The transverse-field Ising model on an 8-site fragment of the triangular lattice, at Γ = 2

With Pauli matrices on 8 sites, H = C − Γ Σ Xᵢ and C = Σ J ZᵢZⱼ over 12 bonds:
J = 1 on 1–2, 1–3, 1–4, 2–4, 3–4, 3–6, 3–7, 4–7, 5–6, 5–8, 6–7, 6–8
Bound the lowest energy E₀.

Bounds are rounded outwards (lower ones down, upper ones up), and the values g(b) are rounded down before they are summed. Errors come from the printed bounds.

C is least, −6, in 6 configurations, such as {1,4,6} down, which frustrates 1–4, 3–7, 5–8. So −6 − 8×2 = −22 ≤ E₀ ≤ −16, the energy with every X = 1. Give each site half of its bonds' energy, of size at most ½Σ|J|. Xᵢ anticommutes with that, so E₀ ≥ −3×√(2² + 1²) − 2×√(2² + 1.5²) − 3×√(2² + 2²) ≥ −20.194. That ignores frustration. Sharing out only 0.75C, and bounding the rest by C's minimum, E₀ ≥ −0.25×6 − 3×√(2² + 0.75²) − 2×√(2² + 1.125²) − 3×√(2² + 1.5²) ≥ −19.998.

No off-diagonal element is positive, so E₀ ≥ min Hψ/ψ over configurations, for any ψ > 0 (Barta). Take ψ = r^(C/2) with r = 0.815. If flipping site i raises C by 2bᵢ, then Hψ/ψ = Σ g(bᵢ) with g(b) = −b/2 − 2×0.815ᵇ, which is at least −2.883 at b = 4, −2.583 at 3, −2.329 at 2, −2.13 at 1, −2 at 0, −1.954 at −1, −2.012 at −2, −2.195 at −3, −2.534 at −4. The worst configuration at each value of C:
C | configurations | down spins of the worst | Hψ/ψ
−6 | 6 | {1,4,6} | g(4) + 3g(2) + 2g(1) + 2g(0) ≥ −18.13
−4 | 48 | {4,6} | 2g(4) + g(1) + 4g(0) + g(−1) ≥ −17.85
−2 | 62 | {1,6} | g(4) + g(3) + 4g(0) + g(−1) + g(−2) ≥ −17.432
0 | 46 | {2,3} | g(4) + g(2) + g(1) + g(0) + g(−1) + 3g(−2) ≥ −17.332
2 | 50 | {1,4} | 2g(2) + g(1) + g(0) + g(−1) + 2g(−2) + g(−4) ≥ −17.3
4 | 22 | {6} | g(4) + 2g(0) + g(−1) + 2g(−2) + g(−3) + g(−4) ≥ −17.59
6 | 10 | {1} | g(3) + g(0) + 4g(−2) + g(−3) + g(−4) ≥ −17.36
8 | 10 | {5} | g(2) + g(0) + 2g(−2) + 2g(−3) + 2g(−4) ≥ −17.811
12 | 2 | {} | 3g(−2) + 2g(−3) + 3g(−4) ≥ −18.028
So Barta's bound is E₀ ≥ −18.13.

The eigenvector certifies −17.17090 ≤ E₀ ≤ −17.17089. It has mean X ≈ 0.94, and weight ≈ 0.084 on the 6 minima of C. Optimized Barta and Rayleigh bounds, with sizes counted after symmetry, and errors from that upper end relative to the 1.17089 that it gains below −16:
  log ψ ∝ C (1 parameter): −18.114 (81%) and −17.152 (1.6%)
  a weight per bond (11 parameters): −17.696 (45%) and −17.156 (1.3%)
  + ZᵢZⱼ at distance 2 (18 parameters): −17.296 (11%) and −17.17006 (0.071%)
  + all ZᵢZⱼ (22 parameters): −17.249 (6.7%) and −17.17063 (0.022%)
  + any function of each bᵢ (30 parameters): −17.188 (1.5%) and −17.17087 (<0.01%)
Minimizing ⟨H⟩ subject only to ⟨O†O⟩ ≥ 0 needs no enumeration. It gives −17.224 (4.5%; 73 moments) with O spanned by 1 and single Paulis, −17.224 (4.5%; 159 moments) with bond ZZ too and −17.17103 (0.012%; 882 moments, 0.8 s) with all bond strings.

The two simple lower bounds at other fields, each retuned, with wC shared out among the sites and the rest bounded by C's minimum:
Γ | w | anticommutation ≥ | r | Barta ≥ | E₀ ≤
0.25 | 0.1 | −7.76 | 0.501 | −6.96 | −6.49
1 | 0.35 | −13.00 | 0.712 | −11.21 | −9.99
3 | 1 | −27.02 | 0.8636 | −25.57 | −24.83
10 | 1 | −80.97 | 0.9529 | −80.55 | −80.28